Quantum bond vibrations in an acyclic C₁₃H₁₅ skeleton

In a Su–Schrieffer–Heeger model without Coulomb terms, 13 π electrons in all, each of spin ½, move on 13 carbon atoms, bonded along 1–2–3–4–5–6–7–8–9, 2–13, 3–12, 4–10–11. The one-electron matrix h has −t on each of the 12 bonds, and each t is the coordinate of its own untruncated oscillator, with the potential (t − 1)²/κ and the quantum ω. In units of an unstrained bond's hopping, κ = 0.6 and ω = 0.2. Enclose the ground energy E, counted from the free oscillators' zero-point energy.

Bounds are rounded outwards (lower ones down, upper ones up), and both terms of a bond's energy are rounded so as to lower it. The tables' gaps come from the printed numbers.

At t = 1, det(x + h) = x(x − 1)(x + 1)(x¹⁰ − 11x⁸ + 41x⁶ − 60x⁴ + 28x² − 2). The occupied Hückel levels are −2.210, −1.762, −1.499, −1.000, −0.823, −0.294, 0, the last singly, which before rounding give −15.177. A Lewis structure that doubles 2–13, 3–12, 4–5, 6–7, 8–9, 10–11, at t = 1.6, gives E ≤ −6·2.6 = −15.6.

At any geometry the electrons' energy is at least −tr|X|, with X = h − μ, and tr|X| ≤ tr(A + XA⁻¹X)/2 for every matrix A > 0. That is quadratic in the t's, so H lies above a set of softened harmonic oscillators. For μ = 0 and a diagonal A, each atom adds −A/2. A bond gains −ct², with c the mean of 1/A on its two atoms, and its ground energy is −c/(1 − κc) + (ω/2)(√(1 − κc) − 1).
A = 2, as in McClelland's bound, gives E ≥ −13·1 − 12(0.7143 + 0.0164) = −21.7684. Better, take A = 1.5 on the five atoms with one bond, 2 on the five atoms with two bonds and 2.4 on the three atoms with three bonds:
two bonds of type 1–2: c = 7/12, 1 − κc = 13/20, energy −0.8975 − 0.0194
three bonds of type 1–3: c = 13/24, 1 − κc = 27/40, energy −0.8025 − 0.0179
three bonds of type 2–2: c = 1/2, 1 − κc = 7/10, energy −0.7143 − 0.0164
two bonds of type 2–3: c = 11/24, 1 − κc = 29/40, energy −0.6322 − 0.0149
two bonds of type 3–3: c = 5/12, 1 − κc = 3/4, energy −0.5556 − 0.0134
So E ≥ −(5·1.5 + 5·2 + 3·2.4)/2 − 2·0.9169 − 3·0.8204 − 3·0.7307 − 2·0.6471 − 2·0.569 = −21.2693.

From above, relaxing the bonds to t = 1 + κp, with p the bond order, moves the levels to −2.93, −2.43, −2.10, −1.48, −1.28, −0.56, 0, at an elastic cost of 3.211. From the unrounded levels, that determinant gives E ≤ −18.328, and mixing in states with one phonon and one electron–hole pair gives E ≤ −18.389 (30 ms). The tables give upper minus lower bound relative to the upper bound's gain over Hückel, here 3.212. The choice A = |X|, with μ at the Fermi level, makes the inequality exact at one geometry, but here μ lies on the half-filled level, so |X| is singular. The first two rows are worked above, and the last bound is a separate certificate with a full matrix A.
A | E ≥ | gap
a number | −21.7684 | 105%
by number of bonds | −21.2693 | 90%
optimized (10 ms) | −18.863 | 15%

The optimized A leaves frequencies of 0.22, 0.62, 0.65, 0.68, 0.68, 0.73, 0.79, 0.81, 0.82, 0.84, 0.85, 0.87 times ω. Against the determinant it loses 0.535, 36% of that in the potential's minimum and 64% in zero-point energy, while the phonon admixture gains 0.061. Uncertified:
bonds | relaxed t | mean t in the lower bound
1–2, 2–13 | 1.40 | 1.40
2–3 | 1.18 | 1.18
3–4 | 1.22 | 1.22
3–12 | 1.53 | 1.51
4–5 | 1.46 | 1.43
4–10 | 1.23 | 1.23
5–6 | 1.28 | 1.30
6–7 | 1.49 | 1.46
7–8 | 1.25 | 1.26
8–9 | 1.54 | 1.53
10–11 | 1.55 | 1.54

one change | range of relaxed t | E ≥, optimized A | E ≤ | gap
ω = 0.03 | as above | −18.560 | −18.338 | 7.0%
ω = 0.3 | as above | −19.031 | −18.416 | 19%
ω = 0.5 | as above | −19.349 | −18.464 | 27%
ω = 1 | as above | −20.076 | −18.560 | 45%
κ = 0.1 | 1.03 to 1.09 | −15.834 | −15.707 | 24%
κ = 0.2 | 1.07 to 1.18 | −16.448 | −16.240 | 20%
κ = 0.3 | 1.10 to 1.27 | −17.054 | −16.774 | 18%
κ = 1.2 | 1.31 to 2.13 | −22.493 | −21.685 | 12%
κ = 1.5 | 1.36 to 2.43 | −24.325 | −23.363 | 12%